Rydberg blockade on a 31-site patch of the kagome lattice, at detuning Δ = 1

31 atoms sit on a triangular grid of spacing 1 (dots are empty):
   .   .   1   .   .
 2   3   4   5   6   .
   .   7   .   8   .
 9  10  11  12  13  14
  15   .  16   .  17
18  19  20  21  22  23
   .  24   .  25   .
26  27  28  29  30   .
   .   .  31   .   .
A radius of 1.3 blockades 50 pairs. No such pair may be doubly excited. In units of half the Rabi frequency, H = −Σ σˣᵢ − Δk on the allowed configurations, where k counts excited atoms and Δ = 1. Bound the lowest energy E₀.

Bounds, including those on Hψ/ψ, ⟨k⟩ and the cliques' levels, are rounded outwards (lower ones down, upper ones up). Widths come from the printed bounds.

Keeping the blockade only inside the cliques {1,4,5}, {2,3}, {6}, {7,10,11}, {8,12,13}, {9}, {14}, {15,18,19}, {16,20,21}, {17,22,23}, {24,27,28}, {25,29,30}, {26}, {31} enlarges the space, which can only lower the energy. Each clique is then a superatom whose drive grows as √size, with lowest level −(1 + √(1 + 4×3))/2 > −2.303, −(1 + √(1 + 4×2))/2 = −2 and −(1 + √(1 + 4×1))/2 > −1.619, so E₀ ≥ −8×2.303 − 2 − 5×1.619 = −28.519.

Off-diagonal elements are ≤ 0, so E₀ ≥ min Hψ/ψ for any ψ > 0 (Barta). The N(k) configurations with k excitations leave at most F(k) atoms free to be excited. Take ψ = 0.92ᵏ. Then Hψ/ψ (last column) is lowest for an excited set that leaves the most free:
k | N | F | −k/0.92 − k − 0.92F ≥
0 | 1 | 31 | −28.52
1 | 31 | 29 | −28.77
2 | 415 | 27 | −29.02
3 | 3157 | 24 | −28.35
4 | 15,122 | 22 | −28.59
5 | 47,806 | 19 | −27.92
6 | 101,810 | 17 | −28.17
7 | 146,670 | 15 | −28.41
8 | 141,723 | 12 | −27.74
9 | 89,931 | 10 | −27.99
10 | 36,096 | 8 | −28.23
11 | 8598 | 5 | −27.56
12 | 1086 | 3 | −27.81
13 | 59 | 1 | −28.06
14 | 1 | 0 | −29.22
So this ψ gives E₀ ≥ −29.22. From above, ψ = 0.95ᵏ weights the rows by N×0.9025ᵏ ≈ 1, 28.0, 338, 2321, 10,032, 28,623, 55,014, 71,527, 62,376, 35,722, 12,940, 2782, 317, 15.5, 0.238. The unrounded weights give ⟨k⟩ ≥ 7.113, so E₀ ≤ −(1 + 2/0.95)⟨k⟩ ≤ −22.08.

Now let ψ be any function of k. Barta gives E₀ ≥ −28 if every ratio r(k) = ψ(k+1)/ψ(k) has F(k)r(k) ≤ 28 − k − k/r(k−1). Rounding each down:
  r(0) = 28/31 → 0.9032
  r(1) = (28 − 1 − 1/0.9032)/29 → 0.8928
  r(2) = (28 − 2 − 2/0.8928)/27 → 0.8799
  r(3) = (28 − 3 − 3/0.8799)/24 → 0.8996
  r(4) = (28 − 4 − 4/0.8996)/22 → 0.8887
  r(5) = (28 − 5 − 5/0.8887)/19 → 0.9144
  r(6) = (28 − 6 − 6/0.9144)/17 → 0.9081
  r(7) = (28 − 7 − 7/0.9081)/15 → 0.8861
  r(8) = (28 − 8 − 8/0.8861)/12 → 0.9143
  r(9) = (28 − 9 − 9/0.9143)/10 → 0.9156
  r(10) = (28 − 10 − 10/0.9156)/8 → 0.8847
  r(11) = (28 − 11 − 11/0.8847)/5 → 0.9132
  r(12) = (28 − 12 − 12/0.9132)/3 → 0.9531
  r(13) = (28 − 13 − 13/0.9531)/1 → 1.3602
and finally 28 − 14 − 14/1.3602 ≈ 3.7 ≥ 0. This is a tridiagonal eigenproblem with squared off-diagonals (k+1)F(k) = 31, 58, 81, 96, 110, 114, 119, 120, 108, 100, 88, 60, 39, 14. Rayleigh's upper bound replaces F(k) by its mean (k+1)N(k+1)/N(k), giving 31, 53.5, 68.5, 76.6, 79.0, 76.7, 70.6, 61.8, 51.4, 40.1, 28.8, 18.2, 9.18, 3.32.

Barta's and Rayleigh's bounds, each optimized separately, with parameters counted after symmetry and widths relative to the 9.6236 that driving provably gains below −14:
  ψ(k), from the two tridiagonal eigenvalues (14 parameters): [−27.9970, −22.1465], 61%
  a factor per excited atom (17 parameters, 2 s): [−26.0386, −23.5432], 26%
  × a function of k (30 parameters, 7 s): [−25.3699, −23.5522], 19%
  eigenvector (all 592,506 configurations, 3 s): [−23.6237, −23.6236]

Elsewhere ψ(k) gives [−6.93, −6.39] at Δ = −4, [−20.30, −16.26] at Δ = 0, [−37.56, −30.96] at Δ = 2 and [−280.71, −280.16] at Δ = 20. For large Δ the ends approach −14Δ − 14/Δ and −14Δ − 3.32/Δ.